Boundary terms in a cluster bound for the Hubbard model on the chain of edge-sharing hexagons at n = 3/8

Spin-½ electrons move on an infinite one-dimensional lattice with sites A, B, C and D in each cell. Each cell's bonds, with the far end's cell offset in brackets, are of two types:
  α (legs): A–B, C–D, B–A(1), D–C(1), with t = 1
  β (rungs): A–C, with t = 1.5
Coordination numbers are 3 for A and C, and 2 for B and D.

  H = −Σ_bonds t T_ij + Σ_sites U d_i,

with T_ij = Σ_σ (c†_iσ c_jσ + h.c.), n_i = n_i↑ + n_i↓ and d_i = n_i↑ n_i↓. Here U = 2. There are n = 3/8 electrons per site, or 3/2 per cell, and e is the ground-state energy per site.

Take the cluster A0 B0 C0 A1, with sites numbered 1 to 4 in that order. Sites are named by position, so B1 is site B of cell 1. Which equalities between the means of equivalent operators raise its lower bound on e most, starting from equal weights?

Bounds are rounded outwards (lower ones down, upper ones up). Gaps and percentages come from the printed numbers.

Averaging a ground state over the lattice's symmetries keeps its energy and gives equivalent terms equal means. The equivalent sites are A ~ C and B ~ D. So if a cluster operator h has the same total coefficient, for each type of term, as one cell of H − μ Σ n_i, then 4e − 1.5μ = ⟨h⟩, which is at least the lowest level λ of h over all sectors of particle number and Sᶻ. Each bound has its own best μ, and a cluster's means refer to a mixture of the lowest states of h with the right density. The cluster has the bonds α 12 24, β 13. Equal weights give
  h = −2(T_12 + T_24) − 1.5 T_13 + (4/3)(d_1 + d_3 + d_4) + 4 d_2 − μ[(2/3)(n_1 + n_3 + n_4) + 2 n_2],
and e ≥ −1.0720 at μ ≈ −2.58. The largest sector has 36 states. Some of the means that should agree are (uncertified)
  d_1 0.119, d_3 0.029, d_4 0.009;
  T_12 0.874, T_24 0.534;
  n_1 0.773, n_3 0.432, n_4 0.286.

Upper bounds come from trial states. Uncorrelated sites, filled at random so as to minimize just the on-site terms, have energy 0. A Hartree–Fock state with no appreciable local spins and about equal densities on equivalent sites gives e ≤ −0.8543. Matrix-product states of bond dimension 16, 40 and 100 give e ≤ −0.8657, −0.8701 and −0.8710. A gap is the distance from a lower bound to −0.8710, relative to the energy 0.8710 gained over the uncorrelated sites.

If operators F and G are equivalent in the lattice, a multiple of F − G may be added to h, and the best one forces ⟨F⟩ = ⟨G⟩. We write X_ij = Σ_σ (c†_iσ c_jσ + h.c.) n_i,−σ and Y_ij = Σ_σ (c†_iσ c_jσ + h.c.)(n_i,−σ − n_j,−σ)². For the five types of operator whose means disagree most, among simple ones on up to three orbitals, imposing just the most violated relation gives
  n_1 − n_4, with mean 0.487: e ≥ −1.0369;
  T_12 − T_24, with mean 0.340: e ≥ −1.0397;
  Y_12 − Y_24, with mean 0.309: e ≥ −1.0441;
  X_12 − X_42, with mean 0.269: e ≥ −1.0430;
  X_14 − X_41, with mean 0.258: e ≥ −1.0450.
Each step below makes such trials and keeps the best, reoptimizing all coefficients. An arrow is a translation, and ~ another symmetry.
step | F | G | their sites | ⟨F⟩, ⟨G⟩ before | both after | lower bound | its rise as a share of the starting gap
1 | n_1 | n_4 | A0 → A1 | 0.773, 0.286 | 0.541 | −1.0369 | 17%
2 | n_1 | n_3 | A0 ~ C0 | 0.541, 0.341 | 0.492 | −1.0254 | 5.7%
3 | X_12 | X_42 | A0 B0 ~ A1 B0 | 0.153, 0.100 | 0.137 | −1.0229 | 1.2%
4 | X_13 | X_31 | A0 C0 ~ C0 A0 | 0.187, 0.167 | 0.182 | −1.0225 | 0.2%

Steps 3 and 4 bring in operators that h did not contain. Rounded to three decimals, the final certificate, at μ = −2.49, adds to h
  0.332(n_1 − n_4) + 0.399(n_1 − n_3) + 0.313(X_12 − X_42) + 0.17(X_13 − X_31).
With 0, 1, 2, … electrons the lowest levels are about 0.00, −0.354, −0.355, 0.56, 1.85, 5.69, 10.04, 17.76, 27.92. The proved minimum gives e ≥ [−0.3547 − 2.49 × 1.5]/4 ≥ −1.0225.

Optimizing the weights of H's terms imposes 5 relations and gives −1.0224. Whole families, with S_i the spin at i, P_ij = c†_i↑ c†_i↓ c_j↓ c_j↑ + h.c., S_ij = ½ c†_i σ c_j + h.c. (σ being the Pauli matrices) and R_kij = c†_k↑ c†_k↓ (c_i↓ c_j↑ + c_j↓ c_i↑) + h.c., add next to nothing to that. The trials were of n_i n_j, S_i·S_j, X_ij, Y_ij, n_k T_ij, S_k·S_ij, R_kij, P_ij, n_i d_j, d_i d_j, d_k T_ij, n_k S_i·S_j and d_k S_i·S_j, alone and in combination.

The gap 0.1514 of the best bound splits among the terms of H by the difference of their uncertified means:
term | coefficient per site | mean in the bound | in the best trial state | part of the gap
d_i on A and C | 1 | 0.036 | 0.043 | 0.007
d_i on B and D | 1 | 0.010 | 0.006 | −0.004
T_ij on α bonds | −1 | 0.706 | 0.540 | 0.166
T_ij on β bonds | −0.375 | 0.966 | 1.015 | −0.018

Result: −1.0224 ≤ e ≤ −0.8710, a gap of 17%. The lower bound comes from optimizing the weights of H's terms, by a separate certificate that is not shown. The best mean-field energy found, −0.8543, is too high by 0.0167 to 0.1681.